Intermediate Hamiltonians for the Hellmann pseudopotential

In the continuum in three dimensions, H = −½∇² + V(r) in atomic units, with V(r) = −1/r + 2e^(−0.1r)/r. Bound the lowest level E with ℓ = 0 and with ℓ = 1, by splitting off a solvable Coulomb Hamiltonian H₀ and projecting the rest on N functions. Errors, in brackets, are relative to the binding energy.

Bounds are rounded outwards (lower ones down, upper ones up), and the Sturmians' κ and Z in the safe direction. Errors come from the printed numbers.

Write H = H₀ + W with W > 0. By Cauchy–Schwarz, W ≥ Σ|i⟩(B⁻¹)ᵢⱼ⟨j| for any N functions, where Bᵢⱼ = ⟨i|1/W|j⟩. Bazley takes H₀'s lowest eigenstates, so the levels are bounded below by those of an N×N matrix, but capped at the first level of H₀ that is left out. Ritz's upper bound uses ⟨i|W|j⟩ in place of B⁻¹. Integrals and eigenvalues are enclosed in interval arithmetic, and errors are measured from the middle of a validated node count's interval. The tables give that matrix's lowest eigenvalue, the cap, and the resulting bounds.

For ℓ = 0, −0.0304419349 < E < −0.0304419347, and the next level is between −0.0209064 and −0.0209063. The base potential −1.05/r leaves W = 0.05/r + 2e^(−0.1r)/r. H₀'s levels begin −0.55125, −441/3200 and −49/800, and its first two reduced radial functions are r e^(−21r/20) and (1 − 21r/40)r e^(−21r/40). In the first, ⟨1/W⟩ ≈ 0.842372, whose inverse 1.18712 replaces ⟨W⟩ = 95151/48400 ≈ 1.96593. For N = 2, with normalized functions, B ≈ [[0.842372, −0.422276], [−0.422276, 5.43836]] and B⁻¹ ≈ [[1.23520, 0.0959107], [0.0959107, 0.191326]].
N | matrix's lowest | cap | lower | Ritz | lower, next level
1 | 0.6359 | −441/3200 | −0.138 (353%) | 1.42 (4760%) | −0.138 (560%)
2 | 0.03925 | −49/800 | −0.0613 (101%) | 0.096 (415%) | −0.0613 (193%)
3 | −0.02774 | −441/12800 | −0.0345 (13%) | −0.0169 (44%) | −0.0345 (65%)
4 | −0.030565 | −0.02205 | −0.03057 (0.42%) | −0.030363 (0.26%) | −0.0221 (5.7%)
6 | −0.0304637 | −9/800 | −0.030464 (0.072%) | −0.0304366 (0.018%) | −0.020919 (0.061%)
The cap sets the lower bound on E at N = 1, 2 and 3.

The deeper base −1.5/r, tuned for N = 6, has the levels −9/8, −9/32 and −1/8. In its lowest state, ⟨1/W⟩ ≈ 0.4448013, whose inverse 2.24819 replaces ⟨W⟩ = 13683/3844 ≈ 3.55957. For N = 2, with normalized functions, B ≈ [[0.444801, −0.195587], [−0.195587, 2.28930]] and B⁻¹ ≈ [[2.33595, 0.199573], [0.199573, 0.453865]].
N | matrix's lowest | cap | lower | Ritz | lower, next level
1 | 1.123 | −9/32 | −0.282 (826%) | 2.44 (8120%) | −0.282 (1250%)
2 | 0.1356 | −1/8 | −0.1250 (311%) | 0.215 (806%) | −0.125 (498%)
3 | −0.00352 | −9/128 | −0.0704 (131%) | 0.0138 (145%) | −0.0704 (237%)
4 | −0.02829 | −0.045 | −0.0450 (48%) | −0.0253 (17%) | −0.0450 (115%)
6 | −0.030442319 | −9/392 | −0.03044232 (0.0013%) | −0.03044145 (0.0016%) | −0.0230 (10%)
The cap sets the lower bound on E at N = 1, 2, 3 and 4.

Bound Coulomb states are not complete, but the Sturmians Sₙ, which are r e^(−κr) times Laguerre polynomials orthonormal in the weight 1/r, are. With a base −Z/r, they make H₀ + ½κ² diagonal, with entries κ(n + 1) − Z for n = 0, 1, …. Projecting W on Sₙ/r then proves E ≥ −½κ² if that diagonal plus B⁻¹ is positive, and no omitted entry is negative. Any Z ≥ 1 keeps W positive, and Z is taken about as large as the omitted entries allow. The Ritz column uses its own κ, at which −½κ² is its result. For N = 1, κ = 0.525 and Z = 1.05 give the entries −0.525 and 0, and B⁻¹ ≈ 1.68827 lifts the first to 1.2. For N = 2, κ = 0.35 and Z = 1.05 give the entries −0.7, −0.35 and 0. Then B ≈ [[0.656972, −0.147491], [−0.147491, 0.911931]], and the sum [[0.879485, 0.255458], [0.255458, 0.787891]] has determinant 0.63.
N | κ | Z | lower | Sturmian Ritz | time
1 | 0.525 | 1.05 | −0.138 (353%) | −0.0051 (83%) | 30 ms
2 | 0.35 | 1.05 | −0.0613 (101%) | −0.0186 (39%) | 70 ms
3 | 0.263 | 1.05 | −0.0346 (14%) | −0.0273 (10%) | 0.1 s
4 | 0.24676 | 1.23 | −0.0304453 (0.011%) | −0.03018 (0.86%) | 0.2 s
6 | 0.24674671 | 1.72 | −0.030441970 (0.00012%) | −0.03044122 (0.0023%) | 0.4 s
From below, six Sturmians beat the best result with six bound states.

For ℓ = 1, −0.0278613964 < E < −0.0278613962, and the next level is between −0.019219 and −0.019218. With the base −1.05/r, H₀'s levels begin −441/3200, −49/800 and −441/12800, and its first two reduced radial functions are r²e^(−21r/40) and (1 − 7r/40)r²e^(−7r/20). In the first, ⟨1/W⟩ ≈ 4.13964, whose inverse 0.241567 replaces ⟨W⟩ ≈ 0.377984. For N = 2, with normalized functions, B ≈ [[4.13964, −2.84309], [−2.84309, 22.7937]] and B⁻¹ ≈ [[0.264200, 0.0329540], [0.0329540, 0.0479822]].
N | matrix's lowest | cap | lower | Ritz | lower, next level
1 | 0.1038 | −49/800 | −0.0613 (120%) | 0.241 (965%) | −0.0613 (219%)
2 | −0.02065 | −441/12800 | −0.0345 (24%) | −0.0026 (91%) | −0.0345 (80%)
3 | −0.028369 | −0.02205 | −0.02837 (1.8%) | −0.02725 (2.2%) | −0.0221 (15%)
4 | −0.028039 | −49/3200 | −0.02804 (0.64%) | −0.027774 (0.31%) | −0.01972 (2.6%)
6 | −0.0279350 | −441/51200 | −0.027935 (0.26%) | −0.027836 (0.091%) | −0.01941 (1.0%)
The cap sets the lower bound on E at N = 1 and 2.

The deeper base −1.8/r, tuned for N = 6, has the levels −0.405, −0.18 and −81/800. In its lowest state, ⟨1/W⟩ ≈ 1.245903, whose inverse 0.802631 replaces ⟨W⟩ = 3534849/3258025 ≈ 1.08497. For N = 2, with normalized functions, B ≈ [[1.245903, −0.5761910], [−0.5761910, 4.090969]] and B⁻¹ ≈ [[0.858554, 0.120923], [0.120923, 0.261472]].
N | matrix's lowest | cap | lower | Ritz | lower, next level
1 | 0.3976 | −0.18 | −0.180 (546%) | 0.680 (2540%) | −0.180 (837%)
2 | 0.04563 | −81/800 | −0.1013 (264%) | 0.082 (394%) | −0.1013 (427%)
3 | −0.01582 | −0.0648 | −0.0648 (133%) | −0.0081 (71%) | −0.0648 (237%)
4 | −0.026975 | −0.045 | −0.0450 (62%) | −0.0259 (7.0%) | −0.0450 (134%)
6 | −0.027861507 | −81/3200 | −0.02786151 (0.00041%) | −0.02786101 (0.0014%) | −0.0254 (32%)
The cap sets the lower bound on E at N = 1, 2, 3 and 4.

With Sturmians, the entries are κ(n + 2) − Z. For N = 1, κ = 0.35 and Z = 1.05 give the entries −0.35 and 0, and B⁻¹ ≈ 1.13505 lifts the first to 0.79. For N = 2, κ = 0.263 and Z = 1.05 give the entries −0.524, −0.261 and 0.002. Then B ≈ [[1.085188, −0.4594746], [−0.4594746, 1.752901]], and the sum [[0.512539, 0.271700], [0.271700, 0.380702]] has determinant 0.12.
N | κ | Z | lower | Sturmian Ritz | time
1 | 0.35 | 1.05 | −0.0613 (120%) | −0.0129 (54%) | 40 ms
2 | 0.263 | 1.05 | −0.0346 (24%) | −0.0233 (16%) | 0.1 s
3 | 0.2360664 | 1.18 | −0.0278637 (0.0083%) | −0.02735 (1.8%) | 0.2 s
4 | 0.2360591 | 1.41 | −0.02786195 (0.0020%) | −0.0278595 (0.0068%) | 0.2 s
6 | 0.23605677 | 1.88 | −0.0278613994 (0.000011%) | −0.02786119 (0.00074%) | 0.4 s
From below, six Sturmians beat the best result with six bound states.